Fermions at fillings 2/7, 3/7 and 3/4 of the lowest Landau level, with V₁ = 1, V₃ = 0.1 and V₅ = 1

Spin-polarized fermions on the infinite plane are confined to the lowest Landau level, with ν particles per flux quantum. A pair with relative angular momentum m costs Vₘ, with V₁ = 1, V₃ = 0.1 and V₅ = 1, and all others zero. We bound e, the least energy per particle, in this projected model.

Bounds are rounded outwards: lower ones down, and upper ones (the trial states' energies) up. Gaps and percentages come from the printed numbers.

The guiding centres Rⱼ have a structure factor s = ⟨|Σⱼ exp(ik·Rⱼ)|²⟩/N ≥ 0, averaged over angles and without the mean density's peak. Write x = k² and [f] = ∫s f exp(−x/2) dx. A particle has on average aₘ = 2ν − 2(−1)ᵐ + [Lₘ] ≥ 0 partners of relative angular momentum m, with Laguerre's Lₘ(x). The statistics make aₘ = 0 for even m. Pairs of holes can't be negative in number either, so aₘ ≥ 8 − 4/ν for odd m. With U = L₁ + 0.1L₃ + L₅ = 21/10 − (63/10)x + (103/20)x² − (101/60)x³ + (5/24)x⁴ − (1/120)x⁵, e = ½ΣVₘaₘ = 2.1ν + 2.1 + [U]/2. Since s ≥ 0, any W ≤ U has [W] ≤ [U]. A certificate is a W whose moment the constraints bound from below. Interval arithmetic proves each inequality for all x > 0.

Those are the pair constraints. For three-fermion operators O, ⟨O†O + OO†⟩ ≥ 0 gives matrix conditions on the same unknowns. T2 is for a pair with odd m and a hole with angular momentum j about it, up to some m + j. Its diagonal is aₘ/4 + [ψ] ≥ 1, where ψ = 2(i!/(i + l)!) xˡ Lᵢ⁽ˡ⁾(x)² exp(−x/2), i = min(m, j) and l = |m − j|. T1 is for three particles, up to some total angular momentum, and starts with 3a₁ + a₃ ≥ 16 − 16/(3ν).

ν = 2/7.
W = −0.357L₀ + 0.775L₁ − 0.162L₂ − 0.068L₄ + 0.964L₅ − 0.018L₆ = 1.134 − 4.891x + 8.8x²/2 − 9.008x³/6 + 4.482x⁴/24 − 0.856x⁵/120 − 0.018x⁶/720 ≤ U

x | 0.5 | 1 | 2 | 4 | 6.4 | 10 | 15.7
U | 0.040 | −0.533 | −0.300 | −3.633 | −8.505 | 20.77 | −633
W | −0.388 | −0.679 | −0.301 | −3.714 | −8.507 | 20.06 | −633

So [W] = −4.688 − 2.268ν + 0.775a₁ + 0.964a₅, and e ≥ 2.7 − 2.668 = 0.032.

ν = 3/7.
W = −0.54L₀ + 0.665L₁ − 0.244L₂ − 0.085L₄ + 0.946L₅ − 0.019L₆ = 0.723 − 4.453x + 8.421x²/2 − 8.74x³/6 + 4.36x⁴/24 − 0.832x⁵/120 − 0.019x⁶/720 ≤ U

x | 0.5 | 1 | 2.4 | 5 | 7 | 10 | 19
U | 0.040 | −0.533 | −0.378 | −6.900 | −6.883 | 20.77 | −3290
W | −0.622 | −0.801 | −0.379 | −6.900 | −7.222 | 17.52 | −3290

So [W] = −4.998 − 1.446ν + 0.665a₁ + 0.946a₅, and e ≥ 3 − 9831/3500 = 669/3500.

ν = 3/4. Take W = U.

So [W] = −1.75 + (a₁ − 8/3) + 0.1(a₃ − 8/3) + (a₅ − 8/3), and e ≥ 3.675 − 0.875 = 2.8.

Upper bounds come from Hartree–Fock states. Uniform occupation gives 2νΣVₘ, and each density wave adds its direct energy less its exchange. Laughlin's 1/p state has aₘ = 0 for m < p, so its energy is at most the largest that the constraints then allow. Three crystals that converged poorly are left out.

State | ν = 2/7 | ν = 3/7 | ν = 3/4
uniform occupation | 1.200 | 1.80 | 3.150
stripes | 0.623 (period 2.9) | 1.28 (period 2.9) | 2.963 (period 2.9)
triangular crystal of 2-particle bubbles | 0.807 | – | 3.015 (of holes)
triangular crystal of 3-particle bubbles | 0.855 | 1.44 | 3.066 (of holes)
Laughlin fluid | 2.012 (1/3 with quasiholes) | – | –
triangular Wigner crystal | – | 1.52 | –
domains of Laughlin's 1/3 and 2/3 | – | 2.34 | –

Optimized lower bounds follow, first from the pair constraints up to a given m, and last with one group of them left out.

Constraints | ν = 2/7 | ν = 3/7 | ν = 3/4 | Time
m ≤ 5 | 0 | 0.13 | 2.800 | 0.02 s
m ≤ 7 | 0.033 | 0.19 | 2.800 | 0.03 s
m ≤ 11 | 0.037 | 0.19 | 2.801 | 0.05 s
m ≤ 15 | 0.042 | 0.19 | 2.803 | 0.08 s
m ≤ 19 | 0.043 | 0.20 | 2.803 | 0.09 s
pairs and T1 to 15 | 0.043 | 0.58 | 2.803 | 0.2 s
pairs and T2 to 4 | 0.043 | 0.20 | 2.803 | 0.1 s
pairs and T2 to 10 | 0.054 | 0.56 | 2.807 | 0.4 s
pairs and T1 to 15 and T2 to 16 | 0.074 | 0.72 | 2.813 | 1.4 s
m ≤ 19 without aₘ ≥ 0 | −1.170 | −0.10 | 2.803 | –
m ≤ 19 without hole pairs | – | – | 2.320 | –

With gaps relative to the best trial energy:
At ν = 2/7, 0.074 ≤ e ≤ 0.623 (88%); T1 and T2 close 5.3% of the gap that pairs leave.
At ν = 3/7, 0.72 ≤ e ≤ 1.28 (44%); T1 and T2 close 48% of the gap that pairs leave.
At ν = 3/4, 2.813 ≤ e ≤ 2.963 (5.1%); T1 and T2 close 6.3% of the gap that pairs leave.

The first amplitudes at the relaxations' optima are uncertified, and 0 means under 0.0005.

m | 1 | 3 | 5 | 7
ν = 2/7: aₘ with pair constraints | 0 | 0.87 | 0 | 5.47
with T1 and T2 | 0 | 1.49 | 0 | 2.54
in the best trial state | 0.53 | 1.56 | 0.56 | 1.08
ν = 3/7: aₘ with pair constraints | 0 | 4.02 | 0 | 1.25
with T1 and T2 | 0.72 | 2.70 | 0.47 | 1.68
in the best trial state | 1.08 | 2.18 | 1.26 | 1.62
ν = 3/4: aₘ with pair constraints | 2.67 | 2.74 | 2.67 | 4.50
with T1 and T2 | 2.67 | 2.94 | 2.67 | 3.67
in the best trial state | 2.81 | 3.13 | 2.80 | 2.98